Two fermions and an impurity in a one-dimensional trap

Two identical fermions A of mass 1 and an atom B of mass 3 move on a continuous line, each in a harmonic trap with ħ = ω = 1. Pairs repel by gδ(x − x′), with g(AB) = 1. E is the lowest level of even parity of the internal motion, without the centre of mass's ½.

Bounds are rounded outwards (lower ones down, upper ones up). Gaps come from the printed numbers.

In mass-scaled coordinates this is a plane oscillator, where a pair of reduced mass μ makes a δ line of strength γ = g√μ: 1√(3/4) = 0.86603 for AB. Each ordering fills a wedge of angle φ, with cos²φ = (1/2) × (3/4)/1² = 3/8 (52.24°) for AAB and cos²φ = (3/4) × (3/4)/3² = 1/16 (75.52°) for ABA. Free levels are 3, 5, 5, 7, 7, 7, 9, 9, …, and hard cores on all three pairs give 1 + 180°/52.24° in AAB, so 3 ≤ E ≤ 4.446.

In the free state with (1, 1) quanta along and across AA, √π V = 2 × 0.86603 × 45/64 ≈ 1.218, so first order estimates 3 + 1.218/√π = 3.687.

Weinstein weakens each line by letting it act on only n Hermite modes. With G their free resolvent, each negative eigenvalue of 1/γ + G(ε) is a level lifted above ε. Take ε = 3.17 and the mode exp(−x²/2), which leaves 2.67 for the motion across. On one line G = Γ(−1.085)/2Γ(−0.585) = −1.5690. Between lines √π G = Σⱼ C(2j, j) 4⁻ʲ cos²ʲφ/(2j + 1 − ε):
AB and the other AB: −1/2.17 − (1/32)/0.17 + (3/2048)/1.83 + 7.63×10⁻⁵/3.83 + 4.17×10⁻⁶/5.83 + …, so the whole series gives G = −0.3632.
On the normalized difference of the AB modes, 1/γ + G = 1.1547 − 1.5690 + 0.3632 ≈ −0.051. Of one free level under 3.17, none can stay, so E ≥ 3.17. At 3.22, 0.307 lifts zero of one, too few.

Rayleigh–Ritz with polynomials in each wedge's polar coordinates gives upper bounds. Gaps are relative to the shift from 3, about 0.525.
n | trial functions | lower | upper | gap | time
1 | 3 | 3.17 | 4.32 | 219% | 20 ms
2 | 10 | 3.524 | 3.540 | 3.0% | 30 ms
4 | 36 | 3.524684 | 3.524698 | 0.0027% | 50 ms
8 | 78 | 3.52469490 | 3.52469545 | 0.00010% | 60 ms
So 3.52469490 ≤ E ≤ 3.52469545.

The same methods enclose the other low levels of this symmetry.
level | free | bounds (lower at n = 8) | all cores hard
second | 5 | [5.116593, 5.116594] | 1 + 360°/75.52° ≈ 5.767 in ABA
third | 5 | [5.488471, 5.488474] | 3 + 180°/52.24° ≈ 6.446 in AAB
fourth | 7 | [7.098651, 7.098652] | 3 + 360°/75.52° ≈ 7.767 in ABA
fifth | 7 | [7.211111, 7.211112] | 1 + 360°/52.24° ≈ 7.891 in AAB
sixth | 7 | [7.463094, 7.463102] | 5 + 180°/52.24° ≈ 8.446 in AAB

Scaling all couplings:
g(AB) | lower at n = 16 | upper
0.1 | 3.0668481 | 3.0668482
0.5 | 3.2996890 | 3.2996891
2 | 3.8193230 | 3.8193232
10 | 4.3051860 | 4.3051864